A one-dimensional complex A₃BC with contact forces

The real line holds three bosons A of mass 2 and charge −1, one particle B of mass 1 and charge −1 and one particle C of mass 5 and charge 4. H = Σpᵢ²/2mᵢ + Σgᵢⱼδ(xᵢ − xⱼ) over ten pairs (ħ = 1), with the charges' products g(AA) = 1, g(AB) = 1, g(AC) = −4 and g(BC) = −4. Is A₃BC stable, and where is the bottom E of its spectrum?

Decimal bounds, including those on the margin of stability, are rounded outwards (lower ones down, upper ones up). Percentages come from the printed bounds.

A pair of reduced mass μ has the cusp exp(−κ|x|), with κ = −μg: κ(AA) = −1 × 1 = −1, κ(AB) = −1 × 2/3 = −2/3, κ(AC) = 4 × 10/7 = 40/7 and κ(BC) = 4 × 5/6 = 10/3. So AC is bound at −½ × 40/7 × 4 = −80/7 and BC is bound at −½ × 10/3 × 4 = −20/3.

Hall–Post: the internal kinetic energy is the sum of the pairs' relative ones with weights (mᵢ + mⱼ)/12, and each weight divides that pair's energy. Dropping the AA and AB repulsion leaves E ≥ −3 × (80/7)/(7/12) − (20/3)/(1/2) = −10600/147 ≥ −72.1089.

Barta: E is at least the least Hψ/ψ of any positive ψ. The product ψ of the ten cusps cancels every δ, and decays in each gap at the rate a = Σκ of the pairs spanning it. With vᵢ = −∂ᵢ ln ψ/mᵢ, the ten orderings up to reflection have
ordering | a | v | Hψ/ψ = −Σ½mv² | probability
AAABC | 64/21, 170/21, 106/7, 430/21 | −32/21, −53/21, −74/21, −16/3, 86/21 | −11357/147 | 0.0077
AAACB | 64/21, 170/21, 106/7, 4/3 | −32/21, −53/21, −74/21, 58/21, 4/3 | −6037/147 | 0.1186
AABAC | 64/21, 170/21, 254/21, 430/21 | −32/21, −53/21, −4, −88/21, 86/21 | −33595/441 | 0.0097
AABCA | 64/21, 170/21, 254/21, 64/21 | −32/21, −53/21, −4, 38/21, 32/21 | −11995/441 | 0.0650
AACAB | 64/21, 170/21, 40/7, 4/3 | −32/21, −53/21, 10/21, 46/21, 4/3 | −2197/147 | 0.3142
AACBA | 64/21, 170/21, 40/7, 64/21 | −32/21, −53/21, 10/21, 8/3, 32/21 | −2225/147 | 0.1375
ABAAC | 64/21, 40/7, 254/21, 430/21 | −32/21, −8/3, −67/21, −88/21, 86/21 | −11105/147 | 0.0137
ABACA | 64/21, 40/7, 254/21, 64/21 | −32/21, −8/3, −67/21, 38/21, 32/21 | −3905/147 | 0.0920
ACAAB | 64/21, 254/21, 40/7, 4/3 | −32/21, −38/21, 67/21, 46/21, 4/3 | −3877/147 | 0.2103
BAAAC | 4/3, 40/7, 254/21, 430/21 | −4/3, −46/21, −67/21, −88/21, 86/21 | −11077/147 | 0.0313
The least value, in AAABC, proves E ≥ −11357/147 ≥ −77.2586. The probabilities go as 1/Πa, and averaging with their unrounded values gives E ≤ −26.1323.

The v need not be a gradient. Squaring ∂ᵢ + mᵢvᵢ proves E ≥ −max Σ½mv² whenever the separation speeds of two neighbours, before and after their exchange, add up to at least −2g: −2 for AA, −2 for AB, 8 for AC and 8 for BC. The optimum rounds to this, with v reversed and negated in mirror images.
ordering | v | Σ½mv²
AAABC | −0.2, −1.2, −2.2, −4.57, 2.35 | 30.5687
AAACB | −1.16, −2.16, −3.16, 1.99, 3.07 | 30.6095
AABAC | −0.35, −1.35, −3.23, −2.86, 2.47 | 30.5933
AABCA | −1.38, −2.38, −4.11, 0.89, 3.56 | 30.6687
AACAB | −2.32, −3.32, 0.46, 3.31, 2.31 | 30.55795
AACBA | −2.36, −3.36, 0.56, 3.56, 2.56 | 30.5336
ABAAC | −0.46, −1.85, −1.97, −2.97, 2.53 | 30.6269
ABACA | −1.54, −2.8, −3.07, 1.01, 3.51 | 30.58685
ACAAB | −3.47, −1.04, 3.18, 2.18, 1.44 | 30.6465
BAAAC | −0.43, −1.04, −2.04, −3.04, 2.53 | 30.5795
In AACAB, for instance, AA has 2 × (−1) = −2, AC has 3.78 + 4.22 = 8 with ACAAB, CA has 2.85 + 5.15 = 8 with AAACB and AB has −1 − 1 = −2 with AACBA. Hence E ≥ −30.6687.

For an upper bound, let the rate in a gap depend freely on the two groups that it separates: a = 4.5 for A–A₂BC, 1.9 for B–A₃C, 17.2 for C–A₃B, 9.5 for A₂–ABC, 7 for AB–A₂C, 12.2 for AC–A₂B and 14.5 for BC–A₃.
ordering | probability | v | Σ½mv² | contacts Σga
AAABC | 0.0146 | −2.25, −2.5, −2.5, −2.7, 3.44 | 50.79 | 4.5 + 9.5 + 14.5 − 68.8 = −40.3
AAACB | 0.1319 | −2.25, −2.5, −2.5, 2.52, 1.9 | 35.24 | 4.5 + 9.5 − 58 − 7.6 = −51.6
AABAC | 0.0173 | −2.25, −2.5, −2.7, −2.5, 3.44 | 50.79 | 4.5 + 9.5 + 12.2 − 68.8 = −42.6
AABCA | 0.0662 | −2.25, −2.5, −2.7, 1.54, 2.25 | 25.95 | 4.5 + 9.5 − 48.8 − 18 = −52.8
AACAB | 0.2731 | −2.25, −2.5, 0.5, 2.55, 1.9 | 20.25 | 4.5 − 38 − 28 + 1.9 = −59.6
AACBA | 0.1153 | −2.25, −2.5, 0.5, 2.5, 2.25 | 20.13 | 4.5 − 38 − 28 + 4.5 = −57
ABAAC | 0.0235 | −2.25, −2.5, −2.6, −2.5, 3.44 | 50.78 | 4.5 + 7 + 12.2 − 68.8 = −45.1
ABACA | 0.0898 | −2.25, −2.5, −2.6, 1.54, 2.25 | 25.94 | 4.5 + 7 − 48.8 − 18 = −55.3
ACAAB | 0.2127 | −2.25, −1.54, 2.6, 2.55, 1.9 | 26.06 | −18 − 48.8 + 7 + 1.9 = −57.9
BAAAC | 0.0556 | −1.9, −2.55, −2.6, −2.5, 3.44 | 50.90 | 1.9 + 7 + 12.2 − 68.8 = −47.7
The unrounded entries give E ≤ −27.7380, and sums of 3, 8 and 24 such functions, with identical particles told apart and then symmetrized, give −28.0257, −28.4635 and −28.6258 (3.1 s).

Against E ≤ −28.6258, relative gaps are 152% for Hall–Post, 170% for Barta and 6.9% for the unrounded v, whose bound is −30.5968 (10 ms). Dropping the AA repulsion lowers that to −37.533. Dropping the AB repulsion lowers that to −35.259. Uncertified, the optimum's multipliers (and the trial state) give probability 0.202 (0.249) to AACAB, 0.187 (0.209) to ACAAB and 0.139 (0.135) to AAACB, the trial state's three likeliest orderings, while ⟨δ⟩ is 1.76 (2.18) for AA, 1.12 (1.31) for AB, 5.01 (4.90) for AC and 2.43 (2.22) for BC.

The same bound on the fragments gives thresholds of at least −28.2980 for B + A₃C, at least −24.3115 for A + A₂BC, at least −20.8042 for AB + A₂C, at least −16.4165 for A₂ + ABC, −80/7 for AC + A₂B, −20/3 for BC + A₃ and 0 for C + A₃B. So A₃BC is stable, by at least 0.3278, or about 1.1% of |E|.